Moment hierarchy for the transverse-field Ising antiferromagnet on the J₁–J₂ diamond lattice, J = (1, 1), h = 3

Spins 1/2 with Pauli matrices X, Y, Z sit on the infinite J₁–J₂ diamond lattice. Its 3D cell has two sites (A1, A2), and A2(1,0,0) is A2 shifted by (1,0,0) cells. Each cell's 16 bonds form two symmetry classes:
class 1, J₁ = 1: A1–A2, A1–A2(1,0,0), A1–A2(0,1,0), A1–A2(0,0,−1) (first neighbours, making a connected net)
class 2, J₂ = 1: A1–A1(1,0,0), A1–A1(0,1,0), A1–A1(0,0,1), A1–A1(1,−1,0), A1–A1(1,0,1), A1–A1(0,1,1), A2–A2(1,0,0), A2–A2(0,1,0), A2–A2(0,0,1), A2–A2(1,−1,0), A2–A2(1,0,1), A2–A2(0,1,1) (second neighbours, making separate nets)
H = Σ J ZᵢZⱼ − h Σ Xᵢ counts each bond once, with h = 3. Bound the ground-state energy per site, e.

Bounds and proved ranges are rounded outwards (lower ends down, upper ends up), and a tiny safety margin can shift even round values. Gaps and percentages come from the printed numbers.

Let z₁, z₂ be the means of ⟨ZZ⟩ over each class and x that of ⟨X⟩ over the sites. Then e = 2z₁ + 6z₂ − 3x. Squares give a first bound. Products are symmetrized, so that anticommuting strings cancel, and a string outside H is bounded by ±1.
Call A1 site 0 and A2, A2(1,0,0), A2(0,1,0), A2(0,0,−1), A1(1,0,0), A1(−1,0,0), A1(0,1,0), A1(0,−1,0), A1(0,0,1), A1(0,0,−1), A1(1,−1,0), A1(−1,1,0), A1(1,0,1), A1(−1,0,−1), A1(0,1,1), A1(0,−1,−1) sites 1 to 16, with T₁ = Z₀Z₁+Z₀Z₂+Z₀Z₃+Z₀Z₄, T₂ = Z₀Z₅+Z₀Z₆+Z₀Z₇+Z₀Z₈+Z₀Z₉+Z₀Z₁₀+Z₀Z₁₁+Z₀Z₁₂+Z₀Z₁₃+Z₀Z₁₄+Z₀Z₁₅+Z₀Z₁₆ and T₃ = X₀. For V = −1.1 − 0.2 T₁ + T₃,
  0 ≤ V² = 1.21 + 0.44 T₁ − 2.2 T₃ + 0.04 T₁² − 0.4 T₁T₃ + T₃².
On average T₁ = 4z₁, T₃ = x, T₁² = 4 + 12z₂, T₁T₃ = 0 and T₃² = 1, so 1.76 z₁ + 0.48 z₂ − 2.2 x ≥ −2.37.
At the same site, for V = −0.1 + T₁ + 0.1 T₃,
  0 ≤ V² = 0.01 − 0.2 T₁ − 0.02 T₃ + T₁² + 0.2 T₁T₃ + 0.01 T₃².
On average T₁ = 4z₁, T₃ = x, T₁² = 4 + 12z₂, T₁T₃ = 0 and T₃² = 1, so −0.8 z₁ + 12z₂ − 0.02 x ≥ −4.02.
Multiplying by 75/56 and 25/56 and adding gives e ≥ −4.96875 + R, with the remainder R = −0.04465 x (rounded away from zero). Since x ≤ 1, R ≥ −0.04465. So e ≥ −5.0134.

Any state bounds e from above. These repeat a unit along the given cell vectors, perhaps with commuting or disjoint gates on top, so that interval arithmetic can evaluate them on the infinite lattice.
optimized unit | repeated by | e ≤
22 unentangled spins | (2,−1,2) (1,2,0) (1,−1,−1) | −3.15 + 10⁻⁶
four spins with 32 commuting gates exp(−iθSᶻSᶻ), one a bond, in local axes | (1,0,0) (1,−1,1) (0,1,1) | −3.3538
one 16-site cluster | (2,−1,0) (1,0,2) (0,2,0) | −3.2223
one 16-site cluster joined by four 4-site gates | (2,0,0) (1,0,2) (1,−2,0) | −3.2871

The matrix ⟨P†Q⟩ over any list of operators is positive semidefinite in every state. A ground state averaged over symmetries keeps its energy, so entries can be equated under translations and 48 point operations, and many vanish or coincide by spin symmetries and time reversal. Optimizing over the remaining entries, or moments, is a semidefinite program, whose dual certificate is verified in interval arithmetic. The list is centred on A1, with 1 included, and reach is the sum of an operator's sites' distances from the centre, in bonds. For example, with A1, A2, A1(1,0,0), A2(1,0,0) as sites 0 to 3, the matrix's real part includes
P \ Q | Z₀ | Z₁ | Z₂ | Z₃ | iY₀
Z₀ | 1 | z₁ | z₂ | z₁ | x
Z₁ | z₁ | 1 | ⟨Z₁Z₂⟩ | z₂ | 0
Z₂ | z₂ | ⟨Z₁Z₂⟩ | 1 | z₁ | 0
Z₃ | z₁ | z₂ | z₁ | 1 | 0
iY₀ | x | 0 | 0 | 0 | 1

rung | operators added (how many) | moments | e ≥ | relative gap to −3.3538 | uncertified z₁, z₂, x | seconds
1 | X, Y, Z to reach 1 (51); H's own bond strings to reach 1 (16) | 34 | −3.6352 | 8.4% | −0.10, −0.17, 0.81 | <0.1
2 | X, Y, Z to reach 2 (249); H's own bond strings to reach 2 (58) | 225 | −3.5167 | 4.9% | −0.10, −0.14, 0.82 | 0.5
3 | other Pauli strings on bonds to reach 1 (128) | 539 | −3.4884 | 4.0% | −0.09, −0.13, 0.84 | 1
4 | other Pauli strings on bonds to reach 2 (464) | 1443 | −3.4864 | 4.0% | −0.09, −0.13, 0.84 | 9

Starting from rung 3's −3.4884, each group of operators is either dropped or extended by one shell, and the extensions' gains were used to choose rung 4:
operators | e ≥ if dropped | next reach (how many) | moments | e ≥ if extended
X, Y, Z | −3.6681 | not run | – | –
H's own bond strings | −3.4884 | 3 (214) | 944 | −3.4884
other Pauli strings on bonds | −3.5167 | 2 (464) | 1443 | −3.4864
Dropping X, Y, Z costs most, 0.1797 or 134% of that rung's gap. Of the extensions that were run, that of other Pauli strings on bonds gains most, 0.002 or 1.5% of that rung's gap.

Rung 4 raises the −5.0134 worked out above to −3.4864, with a separate certificate that isn't printed. So −3.4864 ≤ e ≤ −3.3538, which is 0.2038 to 0.3364 below the unentangled state's −3.15. Minimizing and maximizing a mean under rung 3 and e ≤ −3.3538 bounds it too.
symmetry-averaged mean | rung 4, uncertified | best trial state | proved range
z₁ | −0.091 | −0.061 | −0.194 to 0.019
z₂ | −0.128 | −0.070 | −0.217 to −0.048
x | 0.845 | 0.936 | 0.625 to 0.969
ZZ on A1–A2(1,1,0) (2 steps) | 0.054 | not run | −0.043 to 0.158
ZZ on A1–A1(1,1,1) (2 steps) | 0.120 | not run | −0.101 to 0.504
ZZ on A1–A2(1,1,−1) (3 steps) | −0.068 | not run | −0.554 to 0.321
ZZ on A1–A2(1,−1,1) (3 steps) | −0.085 | not run | not run

At other values of h, rung 3 and a state with commuting gates, its repeating unit and angles chosen afresh for each row, give these bounds, beside the rung's uncertified means:
h | e ≥ | e ≤ | relative gap | z₁ | z₂ | x | ZZ on A1–A2(1,1,0)
0 | −2.1251 | −1.9999 | 6.3% | −0.12 | −0.31 | 0.00 | 0.11
1 | −2.2596 | −2.1272 | 6.2% | −0.12 | −0.29 | 0.29 | 0.12
2 | −2.7293 | −2.5384 | 7.5% | −0.11 | −0.20 | 0.64 | 0.09
4 | −4.3731 | −4.3000 | 1.7% | −0.08 | −0.09 | 0.92 | 0.04
5 | −5.3055 | −5.2607 | 0.85% | −0.06 | −0.07 | 0.95 | 0.03
7 | −7.2276 | −7.2067 | 0.29% | −0.05 | −0.05 | 0.97 | 0.02